Moment hierarchy for the spin-1 Heisenberg model on a four-coordinated cubic net, J = (1, 1)

Spins 1 sit on an infinite four-coordinated cubic net. Its 3D cell has twelve sites (A1 to A12), and A5(1,0,0) is A5 shifted by (1,0,0) cells. Each cell's 24 bonds form two symmetry classes:
class 1, J₁ = 1: A1–A5, A1–A5(1,0,0), A2–A6, A2–A6(0,0,1), A3–A4, A3–A4(0,1,0), A7–A8, A7–A8(0,0,−1), A9–A10, A9–A10(0,−1,0), A11–A12, A11–A12(−1,0,0) (making chains)
class 2, J₂ = 1: A1–A2, A1–A3, A2–A3(−1,1,1), A4–A7, A4–A12(0,−2,−1), A5–A8, A5–A9, A6–A10(1,0,−1), A6–A11, A7–A12(−1,−3,0), A8–A9(−1,−1,−1), A10–A11(0,−1,2) (making chains)
H = Σ J Sᵢ·Sⱼ counts each bond once, with ħ = 1. Bound the ground-state energy per site, e.

Bounds and proved ranges are rounded outwards (lower ends down, upper ends up), and a tiny safety margin can shift even round values. Gaps and percentages come from the printed numbers.

Let c₁, c₂ be the means of ⟨S·S⟩ over each class. Then e = c₁ + c₂. Squares give a first bound. Their four-spin terms cancel by S×S = iS, and an unbonded pair is given its extreme S·S.
Let S be A1's spin, and L₁ the sum over A5, A5(1,0,0) and L₂ the sum over A2, A3. For U = −5S − L₁ − L₂ + iS×(L₁ + L₂) and V = 5 + S·(L₁ + L₂),
  0 ≤ U†·U + V² = 75 + 27S·L₁ + 27S·L₂ + 3L₁² + 6L₁·L₂ + 3L₂².
On average S·L₁ = 2c₁, S·L₂ = 2c₂, L₁² ≤ 6, L₁·L₂ ≤ 4 and L₂² ≤ 6, so 54c₁ + 54c₂ ≥ −135.
Multiplying by 1/54 gives e ≥ −2.5000.

Any state bounds e from above. These repeat a unit along the given cell vectors, perhaps with commuting or disjoint gates on top, so that interval arithmetic can evaluate them on the infinite lattice.
optimized unit | repeated by | e ≤
24 unentangled spins | (1,0,0) (0,1,0) (0,0,2) | −1.6122
24 spins with 48 commuting gates exp(−iθSᶻSᶻ), one a bond, in local axes | (1,0,0) (0,1,0) (0,0,2) | −1.8630
one 9-site, one 8-site and one 7-site cluster | (1,0,0) (0,1,0) (0,0,2) | −1.7571
one 9-site, one 8-site and one 7-site cluster joined by six 3-site and three 2-site gates | (1,0,0) (0,1,0) (0,0,2) | −1.8528

The matrix ⟨P†Q⟩ over any list of operators is positive semidefinite in every state. A ground state averaged over symmetries keeps its energy, so entries can be equated under translations and 24 point operations, and many vanish or coincide by spin symmetries and time reversal. Optimizing over the remaining entries, or moments, is a semidefinite program, whose dual certificate is verified in interval arithmetic. The list is centred on A1, with 1 included, and reach is the sum of an operator's sites' distances from the centre, in bonds. For example, with A1, A5, A2 as sites 0 to 2, the matrix's real part, summed over components, includes
P \ Q | S₀ | S₁ | S₂ | iS₀×S₁ | iS₀×S₂
S₀ | 2 | c₁ | c₂ | −c₁ | −c₂
S₁ | c₁ | 2 | ⟨S₁·S₂⟩ | c₁ | 0
S₂ | c₂ | ⟨S₁·S₂⟩ | 2 | 0 | c₂
iS₀×S₁ | −c₁ | c₁ | 0 | 4 − c₁ − ⟨(S₀·S₁)²⟩ | 2⟨S₁·S₂⟩ − Re⟨(S₀·S₁)(S₀·S₂)⟩
iS₀×S₂ | −c₂ | 0 | c₂ | 2⟨S₁·S₂⟩ − Re⟨(S₀·S₁)(S₀·S₂)⟩ | 4 − c₂ − ⟨(S₀·S₂)²⟩

rung | operators added (how many) | moments | e ≥ | relative gap to −1.8630 | uncertified c₁, c₂ | seconds
1 | Sᵢ to reach 1 (5) | 6 | −4.0001 | 115% | −2.00, −2.00 | <0.1
2 | Sᵢ to reach 3 (51) | 208 | −3.5975 | 93% | −1.81, −1.78 | <0.1
3 | Sᵢ·Sⱼ on bonds to reach 5 (52) | 541 | −3.5975 | 93% | −1.81, −1.78 | 0.1
4 | Sᵢ×Sⱼ on bonds to reach 3 (16) | 625 | −2.2967 | 23% | −1.15, −1.15 | 0.3
5 | rank-2 SᵢSⱼ on bonds to reach 3 (16) | 625 | −2.2967 | 23% | −1.15, −1.15 | 0.3
6 | products of spins two steps apart to reach 2 (54) | 1173 | −2.2662 | 22% | −1.13, −1.14 | 0.8
7 | three-spin products to reach 2 (24) | 1346 | −2.2618 | 21% | −1.13, −1.13 | 1
8 | Sᵢ to reach 4 (147); Sᵢ×Sⱼ on bonds to reach 5 (52); rank-2 SᵢSⱼ on bonds to reach 5 (52) | 3552 | −2.1998 | 18% | −1.11, −1.09 | 12
Rank 2 is the symmetric traceless part of the tensor product, and pairs two steps apart get all three products. Three-spin products live on connected triples, as Sᵢ(Sⱼ·Sₖ) and Sᵢ·(Sⱼ×Sₖ). The levels of a two-arm star require 2c₂ ≥ −3, but rungs 1, 2 and 3 have −4.00, −3.56 and −3.56. Rung 4 has −2.30.

Starting from rung 7's −2.2618, each group of operators is either dropped or extended by one shell, and the extensions' gains were used to choose rung 8:
operators | e ≥ if dropped | next reach (how many) | moments | e ≥ if extended
Sᵢ | −2.5103 | 4 (147) | 2566 | −2.2091
Sᵢ·Sⱼ on bonds | −2.2872 | 7 (152) | 2824 | −2.2616
Sᵢ×Sⱼ on bonds | −2.3805 | 5 (52) | 2332 | −2.2351
rank-2 SᵢSⱼ on bonds | −2.2618 | 5 (52) | 2332 | −2.2618
products of spins two steps apart | −2.2892 | not run | – | –
three-spin products | −2.2662 | 3 (72) | 2102 | −2.2591
Dropping Sᵢ costs most, 0.2485 or 62% of that rung's gap. Of the extensions that were run, that of Sᵢ gains most, 0.0527 or 13% of that rung's gap. Adding Sᵢ×Sⱼ on bonds gained 1.3008 at first, but only 0.1187 of that is lost by dropping them now.

Rung 8 raises the −2.5000 worked out above to −2.1998, with a separate certificate that isn't printed. So −2.1998 ≤ e ≤ −1.8630, which is 0.2508 to 0.5876 below the unentangled state's −1.6122. Minimizing and maximizing a mean under rung 7 and e ≤ −1.8630 bounds it too.
symmetry-averaged mean | rung 8, uncertified | best trial state | proved range
c₁ | −1.105 | −0.902 | −1.424 to −0.438
c₂ | −1.095 | −0.961 | −1.425 to −0.439
S·S on A1–A6 (2 steps) | 0.594 | not run | −0.078 to 0.893
S·S on A1–A1(1,0,0) (2 steps) | 0.641 | not run | ≥ −0.538
S·S on A1–A7(0,1,0) (3 steps) | −0.318 | not run | ≥ −1.470
S·S on A1–A2(1,0,0) (3 steps) | −0.374 | not run | −0.858 to 0.801
S·S on A1–A10(0,−1,−1) (4 steps) | 0.150 | not run | not run

At other values of the spin S, rung 7 and a state with commuting gates, its repeating unit and angles chosen afresh for each row, give these bounds, beside the rung's uncertified means, all divided by S²:
S | e/S² ≥ | e/S² ≤ | relative gap | c₁ | c₂ | S·S on A1–A6
1/2 | −2.7230 | −2.1476 | 27% | −1.36 | −1.37 | 0.65
3/2 | −2.1080 | −1.7766 | 19% | −1.05 | −1.05 | 0.68
2 | −2.0311 | −1.7342 | 17% | −1.02 | −1.01 | 0.68
5/2 | −1.9847 | −1.7094 | 16% | −0.99 | −0.99 | 0.68
3 | −1.9538 | −1.6929 | 15% | −0.98 | −0.97 | 0.67